The low levels of Li₂He₂H₃¹²⁺ as a piece of the simple cubic lattice

Nuclei 1–7, of charges 1, 3, 2, 1, 2, 3, 1, are fixed at (0,0,0), (0,1,0), (1,0,0), (1,0,1), (1,1,1), (2,1,0) and (2,1,1), in units of 0.5. An electron in ℝ³, at distances r₁, …, r₇ from them, has H = −½Δ − 1/r₁ − 3/r₂ − 2/r₃ − 1/r₄ − 2/r₅ − 3/r₆ − 1/r₇ in atomic units. Which levels lie below −9.68, and in what order?

Bounds are rounded outwards (lower ones down, upper ones up). Gaps come from the printed bounds.

The point group C₂ makes the sites within {1,7}, {2,6} and {3,5} equivalent. Its 2 symmetry sectors are named here by a function that belongs to each, about the centroid, (s) being the invariant one. The second level of (s) is called 2(s). One s orbital on each of the 7 sites spans 4×(s) and 3×(x), and the 21 p orbitals span 10×(s) and 11×(x).

The table gives the distances Rᵢⱼ and, from their unrounded values, the potential of the other charges Zⱼ and ⟨H⟩ (rounded up) in each nucleus's own 1s orbital.
site | to 1 | to 2 | to 3 | to 4 | to 5 | to 6 | to 7 | Σ Zⱼ/Rᵢⱼ | 1s energy
1 | 0 | 0.5 | 0.5 | 0.707 | 0.866 | 1.12 | 1.22 | 17.2 | −10.0
2 | 0.5 | 0 | 0.707 | 0.866 | 0.707 | 1 | 1.12 | 12.7 | −16.6
3 | 0.5 | 0.707 | 0 | 0.5 | 0.707 | 0.707 | 0.866 | 16.5 | −15.6
4 | 0.707 | 0.866 | 0.5 | 0 | 0.5 | 0.866 | 0.707 | 17.8 | −10.3

By Birman–Schwinger, the levels below −(4.4)²/2 are as many as the eigenvalues above 4.4 of Σ ZᵢPᵢₙ/n, where Zᵢ is site i's charge and Pᵢₙ projects on its shell n of Sturmians (hydrogen orbitals with exponent 4.4) in the inner product of −½Δ + 9.68. Past shell N, replacing 1/n by 0 can only lower that count, and by 1/(N+1) only raise it. The larger count is finite once 13/(N+1) < 4.4, from N = 2 on. Interval arithmetic gives these numbers of levels in each sector, and of states in all:
N | (s) | (x) | states | time
2 | 1–13 | 0–12 | 1–25 | 30 ms
3 | 2–4 | 2–3 | 4–7 | 40 ms
4 | 2–3 | 2 | 4–5 | 50 ms
6 | 3 | 2 | 5 | 0.2 s
So exactly 5 states, not counting spin, lie below −9.68.

Moving the exponent from 4.4 until a count changes encloses each level E.
level | N=4 (0.3 s) | N=6 (0.6 s) | N=9 (4.4 s) | functions | last gap/(−E)
1(s) | [−20.13, −19.60] | [−20.01, −19.86] | [−19.973, −19.927] | 1000 | 0.2%
2(s) | [−14.0, −12.7] | [−13.65, −13.37] | [−13.577, −13.499] | 1000 | 0.6%
3(s) | [−10.6, −9.0] | [−10.33, −10.09] | [−10.276, −10.227] | 1000 | 0.5%
1(x) | [−16.4, −14.7] | [−16.05, −15.67] | [−15.96, −15.84] | 995 | 0.8%
2(x) | [−13.83, −13.02] | [−13.69, −13.53] | [−13.648, −13.606] | 995 | 0.3%
Of 6 pairs of levels in different sectors, these columns order 5, 5 and 6. N = 9 proves 1(s) < 1(x) < 2(x) < 2(s) < 3(s).

The first excitation, to 1(x), costs between 3.96 and 4.14.

With all lengths times 2, N = 9 gives 1(s) in [−11.74, −11.56], 1(x) in [−11.09, −10.71], 2(x) in [−9.491, −9.395], 2(s) in [−10.05, −9.74] and 3(s) in [−7.779, −7.712]. So on the way 2(x) crosses 2(s).